Lower bounds from smaller clusters, for charges (+2, −2, +1, −1, −1) of masses (∞, 3, 1, 1, 1)

Five point charges move in continuous three-dimensional space, with H = Σ pᵢ²/2mᵢ + Σᵢ<ⱼ qᵢqⱼ/rᵢⱼ and ħ = 1. Particles 1 to 5 have charges +2, −2, +1, −1, −1 and masses ∞, 3, 1, 1, 1. E is the bottom of the spectrum, with identical particles symmetric in space. Labels such as 12 name groups of particles. Bound E by splitting H.

Bounds are rounded outwards (lower ones down, upper ones up). Gaps, and percentages of them, come from the printed numbers.

If H is split into pieces, E is at least the sum of their ground energies. An attraction −g/r with kinetic energy νk²/2, where the momentum k is conjugate to the separation, has the ground energy −g²/(2ν). An isolated pair has ν = 1/mᵢ + 1/mⱼ:
attracting pairs | g | ν | energy alone
12 | 4 | 1/3 | −24
14, 15 | 2 | 1 | −2
23 | 2 | 4/3 | −1.5
34, 35 | 1 | 2 | −0.25

Drop the repulsions (13, 24, 25, 45) and divide each particle's kinetic energy equally among its attractions. Rounded down, the pairs get ν₁₂ = 1/6; ν₁₄ = ν₁₅ = ν₂₃ = 0.5; ν₃₄ = ν₃₅ = 5/6, so E ≥ −½[16/(1/6) + 3 × 4/0.5 + 2 × 1/(5/6)] = −61.200. Better, particle 2 gives all to 12; 3 gives 0.75 to 23, 0.13 to 34 and 0.12 to 35; 4 gives 0.75 to 14 and 0.25 to 34; 5 gives 0.75 to 15 and 0.25 to 35. Then ν₁₂ = 1/3; ν₁₄ = ν₁₅ = ν₂₃ = 0.75; ν₃₄ = 0.38; ν₃₅ = 0.37, and E ≥ −½[16/(1/3) + 3 × 4/0.75 + 1/0.38 + 1/0.37] ≥ −34.668.

Any combination Σcₙpₙ with cⱼ − cᵢ = 1 (and c₁ = 0) is conjugate to the separation of i and j. A semidefinite program picks
k₁₂ = p₂ + 0.09p₃ + 0.01p₄ + 0.01p₅, ν₁₂ = 0.331
k₁₄ = 0.08p₃ + p₄ + 0.01p₅, ν₁₄ = 0.835
k₁₅ = 0.08p₃ + 0.01p₄ + p₅, ν₁₅ = 0.835
k₂₃ = −0.04p₂ + 0.96p₃ + 0.08p₄ + 0.08p₅, ν₂₃ = 0.803
k₃₄ = −0.47p₃ + 0.53p₄ − 0.04p₅, ν₃₄ = 0.551
k₃₅ = −0.47p₃ − 0.04p₄ + 0.53p₅, ν₃₅ = 0.551
To three decimals, Σνk² is 0.332p₂² + 0.997p₃² + 0.996p₄² + 0.996p₅² − 0.002p₂·p₃ + 0.001p₂·p₄ + 0.001p₂·p₅ + 0.005p₃·p₄ + 0.005p₃·p₅ − 0.003p₄·p₅, and twice the kinetic energy is 0.333p₂² + p₃² + p₄² + p₅². Unrounded, the latter minus the former is positive semidefinite. So E ≥ −½[16/0.331 + 2 × 4/0.835 + 4/0.803 + 2 × 1/0.551] ≥ −33.266.

A triple can also keep part of a repulsion. Each takes a positive part of the kinetic form, which fixes its three ν (rounded here, with their shares of the isolated values; the rest of each is spent in triples that lack that pair). Its energy is at least inf (hφ)/φ for its Hamiltonian h and any φ > 0 (Barta). Here log φ is a polynomial of 255 terms in compactified distances, and Bernstein expansions verify the infimum. With optimized shares:
124 (and likewise 125): potential −1.46/r₁₂ − 2/r₁₄ + 1.98/r₂₄, with ν₁₂ = 0.1217 (37%), ν₁₄ = 0.2283 (23%), ν₂₄ = 0.2747 (21%). Its pair 12 alone would have −8.758, and the triple is above −8.8261.
123: potential −1.08/r₁₂ − 2/r₂₃ + 2/r₁₃, with ν₁₂ = 0.09001 (27%), ν₂₃ = 0.30868 (23%), ν₁₃ = 0.08455 (8.5%). Its pair 12 alone would have −6.479, and the triple is above −6.5238.
345: potential −1/r₃₄ − 1/r₃₅ + 1/r₄₅, with ν₃₄ = 1.974 (99%), ν₃₅ = 1.974 (99%), ν₄₅ = 1.914 (96%). Its pair 34 alone would have −0.2533, and the triple is above −0.2681.
No attraction goes to 145, 234, 235, 134 or 135. Leftover repulsion is dropped. So E ≥ −2 × 8.8261 − 6.5238 − 0.2681 ≥ −24.445.

From above, the separately calculated fragments 345 + 12 give E ≤ −24.262, which 300 correlated Gaussians don't improve. Relative to that energy:
pieces | E ≥ | gap | seconds
pairs, equal shares | −61.200 | 152% | –
pairs, tuned shares | −34.668 | 43% | –
pairs, mixed momenta | −33.266 | 37% | 0.04
triples | −24.445 | 0.75% | 61
Thus −24.445 ≤ E ≤ −24.262, from the row for triples. Triples close 98% of the gap that pairs leave.

The rest is uncertified. The triples' own trial energies add up to −24.266, so up to about 98% of their gap comes from bounding them, and the rest from the splitting. With the repulsions dropped, the best triples would give about −32.8. The last column is the loss, relative to |E|, of the best splitting without that triple and its copies.
triple | loss without it
124 (×2) | 13%
123 | 8.1%
345 | 1.2%